The scattering length of the potential e^(−r) + 10e^(−4r) in the s wave, bounded by its Born series

In the continuum in three dimensions, H = −∇² + g v(r) (ħ = 1, mass ½), with v(r) = e^(−r) + 10e^(−4r). At zero energy and ℓ = 0 the radial function R approaches 1 − a/r. How tightly do N Born terms confine a at g = −0.59 and g = 12, and what changes with v multiplied by e^(−r)?

Bounds are rounded outwards (lower ones down, upper ones up), as is the limit on the eigenvalues x, but coefficients in formulas go to the nearest. Percentages, except shares of μ, come from the printed numbers.

Expand r R = Σ(−g)ⁿfₙ from the free solution f₀ = r. Later orders are bounded and solve −fₙ₊₁″ = v fₙ with fₙ₊₁(0) = 0. Then a = m₀g − m₁g² + m₂g³ − …, with mₙ = fₙ₊₁(∞).

v f₀ = r e^(−r) + 10r e^(−4r)
f₁ = 37/16 − (2 + r)e^(−r) − (5/16 + 5r/8)e^(−4r)
m₀ = 37/16 = 2.3125
v f₁ = 37e^(−r)/16 − (2 + r)e^(−2r) + 185e^(−4r)/8 − (325/16 + 85r/8)e^(−5r) − (25/8 + 25r/4)e^(−8r)
f₂ = 49973/25600 − 37e^(−r)/16 + (3/4 + r/4)e^(−2r) − 185e^(−4r)/128 + (393/400 + 17r/40)e^(−5r) + (75/1024 + 25r/256)e^(−8r)
m₁ = 49973/25600 ≈ 1.952070
v f₂ = 49973e^(−r)/25600 − 37e^(−2r)/16 + (3/4 + r/4)e^(−3r) + 49973e^(−4r)/2560 − 3145e^(−5r)/128 + (3393/400 + 117r/40)e^(−6r) − 925e^(−8r)/64 + (50679/5120 + 1113r/256)e^(−9r) + (375/512 + 125r/128)e^(−12r)
f₃ = 4703551/2488320 − 49973e^(−r)/25600 + 37e^(−2r)/64 − (11/108 + r/36)e^(−3r) − 49973e^(−4r)/40960 + 629e^(−5r)/640 − (1261/4800 + 13r/160)e^(−6r) + 925e^(−8r)/4096 − (166877/1244160 + 371r/6912)e^(−9r) − (1375/221184 + 125r/18432)e^(−12r)
m₂ = 4703551/2488320 ≈ 1.890252
m₃ ≈ 1.881749, m₄ ≈ 1.885738, m₅ ≈ 1.892902, m₆ ≈ 1.900914

These are moments of a positive measure μ on the eigenvalues x of the Birman–Schwinger kernel K = √v (−∇²)⁻¹ √v, and a = ∫ g dμ/(1 + gx). Here Tr K = 13/8 = 1.625 and Tr K² = 701/640 ≈ 1.0953, which exceeds each x², so 0 < x < 1/0.95. For g > −0.95, Jensen's inequality for dμ shows that (37g/16)/(1 + 49973g/59200) is below a for repulsion and above it for attraction. For x dμ it gives a ≤ 37g/16 − (49973g²/25600)/(1 + 0.968332g). For (1 − 0.95x)dμ, whose mean is (m₁ − 0.95m₂)/(m₀ − 0.95m₁) ≈ 0.341310, it gives a ≥ 0.677809g/(1 + 0.341310g) + 1.63469g/(1 + 20g/19). With m₀m₂ − m₁² ≈ 0.56063, m₀m₃ − m₁m₂ ≈ 0.66164 and m₁m₃ − m₂² ≈ 0.10025, the two-point Gauss rule sharpens the first formula to (37g/16 + 0.777083g²)/(1 + 1.18017g + 0.178825g²). Decimals are shown rounded, while these formulas, the Born sums and the bounds use unrounded ones. The tables use such rules for N moments, fixing nodes at the ends of the range as needed (Radau, Lobatto), and gaps are relative to a as found by direct integration.

At g = −0.59 the sector has no bound state, since 0.59 < 0.95:
N | Born sum | lower | upper | gap
1 | −1.364 | −3.61 | −1.36 | 75%
2 | −2.044 | −3.16 | −2.71 | 15%
3 | −2.432 | −3.046 | −2.949 | 3.2%
4 | −2.660 | −3.013 | −2.9891 | 0.80%
5 | −2.795 | −2.9931 | −2.990815 | 0.076%
6 | −2.875 | −2.99102 | −2.9908975 | 0.0041%
Direct integration (uncertified) gives −2.9908992, so the four-term sum misses by 11% and the Gauss rule by 0.060%.

At g = 12 the series diverges, its radius being below m₀/m₁ ≈ 1.185:
N | Born sum | lower | upper | gap
1 | 27.75 | 2.03 | 27.8 | 708%
2 | −253.3 | 2.49 | 7.13 | 127%
3 | 3013 | 3.03 | 5.48 | 67%
4 | −36010 | 3.41 | 4.78 | 38%
5 | 433200 | 3.44 | 3.78 | 9.3%
6 | −5219000 | 3.620 | 3.76 | 3.8%
7 | 6.289×10⁷ | 3.622 | 3.6475 | 0.70%
Direct integration (uncertified) gives 3.6405, so the upper bound has 83% of the slack at N = 4.

With v multiplied by e^(−r):
v f₀ = r e^(−2r) + 10r e^(−5r)
f₁ = 41/100 − (1/4 + r/4)e^(−2r) − (4/25 + 2r/5)e^(−5r)
m₀ = 41/100 = 0.41
v f₁ = 41e^(−2r)/100 − (1/4 + r/4)e^(−4r) + 41e^(−5r)/10 − (133/50 + 29r/10)e^(−7r) − (8/5 + 4r)e^(−10r)
f₂ = 162299/1097600 − 41e^(−2r)/400 + (3/128 + r/64)e^(−4r) − 41e^(−5r)/250 + (1221/17150 + 29r/490)e^(−7r) + (3/125 + r/25)e^(−10r)
m₁ = 162299/1097600 ≈ 0.1478672
v f₂ = 162299e^(−2r)/1097600 − 41e^(−4r)/400 + 162299e^(−5r)/109760 + (3/128 + r/64)e^(−6r) − 1189e^(−7r)/1000 + (167697/548800 + 1689r/7840)e^(−9r) − 41e^(−10r)/25 + (31554/42875 + 774r/1225)e^(−12r) + (6/25 + 2r/5)e^(−15r)
f₃ = 58436807/952560000 − 162299e^(−2r)/4390400 + 41e^(−4r)/6400 − 162299e^(−5r)/2744000 − (11/13824 + r/2304)e^(−6r) + 1189e^(−7r)/49000 − (581911/133358400 + 563r/211680)e^(−9r) + 41e^(−10r)/2500 − (12023/2058000 + 43r/9800)e^(−12r) − (22/16875 + 2r/1125)e^(−15r)
m₂ ≈ 0.06134711
m₃ ≈ 0.02603171
Now Tr K = 13/20 = 0.65 and Tr K² = 7561/39200 ≈ 0.19288, so 0 < x < 1/2.2. For g > −2.2, 0.127393g/(1 + 0.152358g) + 0.282607g/(1 + 5g/11) ≤ a ≤ 41g/100 − 0.147867g²/(1 + 0.414880g). At g = −0.59 that is −0.31043 ≤ a ≤ −0.31005, around the integrated −0.3101863, a gap of 0.12% instead of 3.2%. The Gauss rule (41g/100 + 0.0518909g²)/(1 + 0.487215g + 0.0260877g²) gives a ≤ −0.3101846. Numerically, the largest x is 1/2.344 instead of 1/0.9956, and its share of μ 82% instead of 80%.